12 repelling beads joined by 14 springs

Classical beads a to l move in three dimensions. Each of the springs ab, bc, bl, cd, de, dj, ef, el, fg, fj, gh, hi, hk, ij has the energy r²/2, and each of the 66 pairs of beads adds 1/r³, r being their distance. Springs can cross. Enclose the lowest energy E₀.

Bounds are rounded outwards (lower ones down, upper ones up), the best c down, and energies in other dimensions up. Gaps come from the printed bounds.

For any w > 0, 1/r³ ≥ m(w) − wr²/2 with m = (5/2)(w/3)^(3/5), and equality at w = 3/r⁵. Giving each pair a weight w leaves Σ m(w) plus a quadratic form in the positions, with the matrix Ω = L − L(w), where L is the springs' graph Laplacian and L(w) that of the weights. So Ω ⪰ 0 proves E₀ ≥ Σ m(w).

Equal weights. The degrees are 1, 3, 2, 3, 3, 3, 2, 3, 2, 3, 1, 2, and det(λ − L) = λ(λ − 2)(λ² − 5λ + 3)(λ² − 5λ + 5)(λ² − 7λ + 9)(λ⁴ − 9λ³ + 25λ² − 22λ + 4). Its lowest nonzero root, 0.2434, must cover the eigenvalue 12w of L(w), so w = 0.02028 (rounded down) and E₀ ≥ 8.23.

Paths. There are 14, 20, 14, 10, 5, 2, 1 pairs at graph distances D = 1, 2, 3, 4, 5, 6, 7. Try w = c/D⁵. By Cauchy–Schwarz a pair's r² is at most D times the sum of r² along a shortest path, so it loads each spring there by c/D⁴, shared equally among such paths. The loads, divided by c, are
dj ef: 1 + 3/16 + 5/81 + 5/256 + (5/2)/625 + 1/1296 + (1/2)/2401 = 1.2737
cd el fg ij: 1 + 3/16 + 4/81 + 4/256 + (5/2)/625 + 1/1296 + (1/2)/2401 = 1.2575
bc bl gh hi: 1 + 3/16 + 2/81 + 2/256 + (3/2)/625 + 1/1296 + (1/2)/2401 = 1.2234
de fj: 1 + 3/16 + 2/81 + 1/256 = 1.2161
ab hk: 1 + 2/16 + 2/81 + 2/256 + 2/625 + 1/1296 + 1/2401 = 1.1619
Loads up to 1 keep Ω ⪰ 0, so c ≈ 0.7851. The unrounded c gives m ≈ 1.1185, 0.1398, 0.0414, 0.0175, 0.0089, 0.0052, 0.0033 and E₀ ≥ 19.26. Testing Ω directly allows c = 0.829, for 19.90.

Free weights. E is convex in the Gram matrix of the beads, so its minimum in 11 dimensions is easy to find, and its unrounded distances give the best w, here rounded down.
pairs | D | r | w | m
ab hk | 1 | 1.294 | 0.828 | 1.1547433
bc bl gh hi | 1 | 1.330 | 0.72 | 1.0618588
cd el fg ij | 1 | 1.332 | 0.716 | 1.0583153
de fj | 1 | 1.345 | 0.682 | 1.0278693
dj ef | 1 | 1.343 | 0.687 | 1.0323841
ac al gk ik | 2 | 2.389 | 0.0385 | 0.1832077
bd be fh hj | 2 | 2.268 | 0.05 | 0.2143134
ce dl fi gj | 2 | 2.114 | 0.0711 | 0.2647214
cj di eg fl | 2 | 2.654 | 0.0227 | 0.1334390
cl gi | 2 | 2.003 | 0.093 | 0.3109976
df ej | 2 | 1.900 | 0.121 | 0.3641988
ad ae fk jk | 3 | 3.524 | 0.00551 | 0.0570635
bf bj dh eh | 3 | 3.572 | 0.00515 | 0.0547963
cf dg ei jl | 3 | 3.120 | 0.0101 | 0.0820843
ci gl | 3 | 3.924 | 0.00322 | 0.0413410
af aj dk ek | 4 | 4.849 | 0.00111 | 0.0218203
bg bi ch hl | 4 | 4.902 | 0.00105 | 0.0211048
cg il | 4 | 4.405 | 0.0018 | 0.0291629
ag ai ck kl | 5 | 6.174 | 0.000334 | 0.0106149
bh | 5 | 5.674 | 0.000509 | 0.0136678
ah bk | 6 | 6.968 | 0.000182 | 0.0073741
ak | 7 | 8.261 | 0.0000779 | 0.0044319
Ω has the diagonal 0.081, 0.619, 0.322, 0.628, 0.628, 0.628, 0.322, 0.619, 0.322, 0.628, 0.081, 0.322, and exact elimination finds only the positive pivots 0.08, 0.253, 0.149, 0.231, 0.429, 0.407, 0.130, 0.143, 0.159, 0.004, 0.0003. So E₀ ≥ 20.6076. Weights of 14 digits (0.01 s) give 20.616922, and with the best of 150 descents in 3D,
20.616922 ≤ E₀ ≤ 20.616923.

Relative to the upper bound, the gap is 60% with equal weights, 6.6% with paths, 3.5% with the best c and under 0.0001% with free weights. The relaxed optimum spans 2 dimensions (numerically), with Σx² = 67.4, 5.82 along its principal axes. In a ground state the form ½ Σ Ω_ij x_i·x_j of the 14-digit weights can't exceed their gap, 1×10⁻⁶. Past its lowest 3, the eigenvalues of that Ω exceed 0.021, so the squared distances from a plane sum to at most 0.0001. In 1D the best found is 41.731.